Ising star of four spins with a mode that stretches one bond

With Pauli matrices X, Y, Z, and no cut-off on the quanta, whose energy is the unit,
H = h + a†a + gV(a + a†), g = 1.5,
h = X₁ + X₂ + X₃ + X₄ − 0.25(Z₁Z₂ + Z₁Z₃ + Z₁Z₄),
V = Z₁Z₃.
Enclose the lowest energy E.

Bounds are rounded outwards (lower ones down, upper ones up). Gaps come from the printed numbers.

h has the lowest level −4.047. With |A|² = A†A, dropping |a + gV|² leaves h − 2.25V² ≥ −6.298, where
V² = 1.
The bound ignores the commutators
C = [h, V] = −2i(Y₁Z₃ + Z₁Y₃),
D = [V, C] = −4(X₁ + X₃),
C†C = 8 + 8X₁X₃.

Eigenstates have ⟨[H, Va]⟩ = ⟨(C − V)a − gV²⟩ = 0. Adding cg times this and its adjoint turns the square into |a + g(1 − c)V − gcC|², and leaves h − g²[(1 + c²)V² − c(1 − c)D + c²C†C]. Its lowest level, a lower bound on E for any c, is at least −5.818 at c = 0.03, −5.557 at 0.05, −5.135 at 0.1, −5.539 at 0.15 and −6.725 at 0.2 (near the best of eleven values tried, 10 ms in all). For c = 0.1 the operator is
h − 2.2725V² + 0.2025D − 0.0225C†C = −2.4525 + 0.19(X₁ + X₃) + X₂ + X₄ − 0.25(Z₁Z₂ + Z₁Z₃ + Z₁Z₄) − 0.18X₁X₃.

The adiabatic bound works with the coordinate q = (a + a†)/2 instead. The zero-point energy of an oscillator of frequency κ gives a†a ≥ (1 − κ²)q² − (1 − κ)/2, and what is left can be minimized at each q. The lowest level of h + 3qV is concave in q, so it lies above its chords, and its slope is at most 3 in size. At q = −1.75, −1.5, …, 1.75 it is at least −7.904, −7.204, −6.521, −5.862, −5.245, −4.697, −4.271, −4.048, −4.094, −4.395, −4.869, −5.445, −6.078, −6.746, −7.436. With κ = 0.15 the worst piece is −3.106 + 2.732q + 0.9775q² − 0.425, at q ≈ −1.397, so E ≥ −5.440. A finer and wider grid gives −5.438 at κ = 0.15, and a coherent state at q = −1.375 gives E ≤ −4.968.

Ritz gives −4.487 with 1 quantum, −4.703 with 2, −4.946 with 4 and −5.02533 with 8. From below, E ≥ x if every 16×16 pivot Fₙ = h + n − x − (n + 1)g²VFₙ₊₁⁻¹V is positive, where a completed square shows Fₙ ≥ n/2 for large n. With that and Ritz at 26 quanta, E is in [−5.0263321, −5.0263320] (60 ms). Relative to the shift from h's level (≈ 0.979) the gaps are 130% (square), 11% (commutator) and 42% (adiabatic).

uncertified means | h | D | C†C
lowest level at c = 0 | −4.05 | 7.87 | 15.87
at c = 0.1 | −3.83 | 6.54 | 15.72
Ritz state, with ⟨a†a⟩ ≈ 1.6 | −3.21 | 3.77 | 15.71

As g varies, with the lower bounds on the left:
g | square | commutator (c) | adiabatic (κ) | E | coherent state
0.375 | −4.188 | −4.100 (0.15) | −4.132 (0.88) | [−4.078, −4.077] | −4.049
0.75 | −4.610 | −4.261 (0.15) | −4.313 (0.6) | [−4.183, −4.182] | −4.066
1.125 | −5.313 | −4.542 (0.15) | −4.686 (0.3) | [−4.424, −4.423] | −4.264
1.5 | −6.298 | −5.135 (0.1) | −5.438 (0.15) | [−5.027, −5.026] | −4.968
2.25 | −9.110 | −7.595 (0.05) | −8.049 (0.05) | [−7.571, −7.570] | −7.560
3 | −13.048 | −11.463 (0.03) | −11.916 (0.05) | [−11.421, −11.420] | −11.417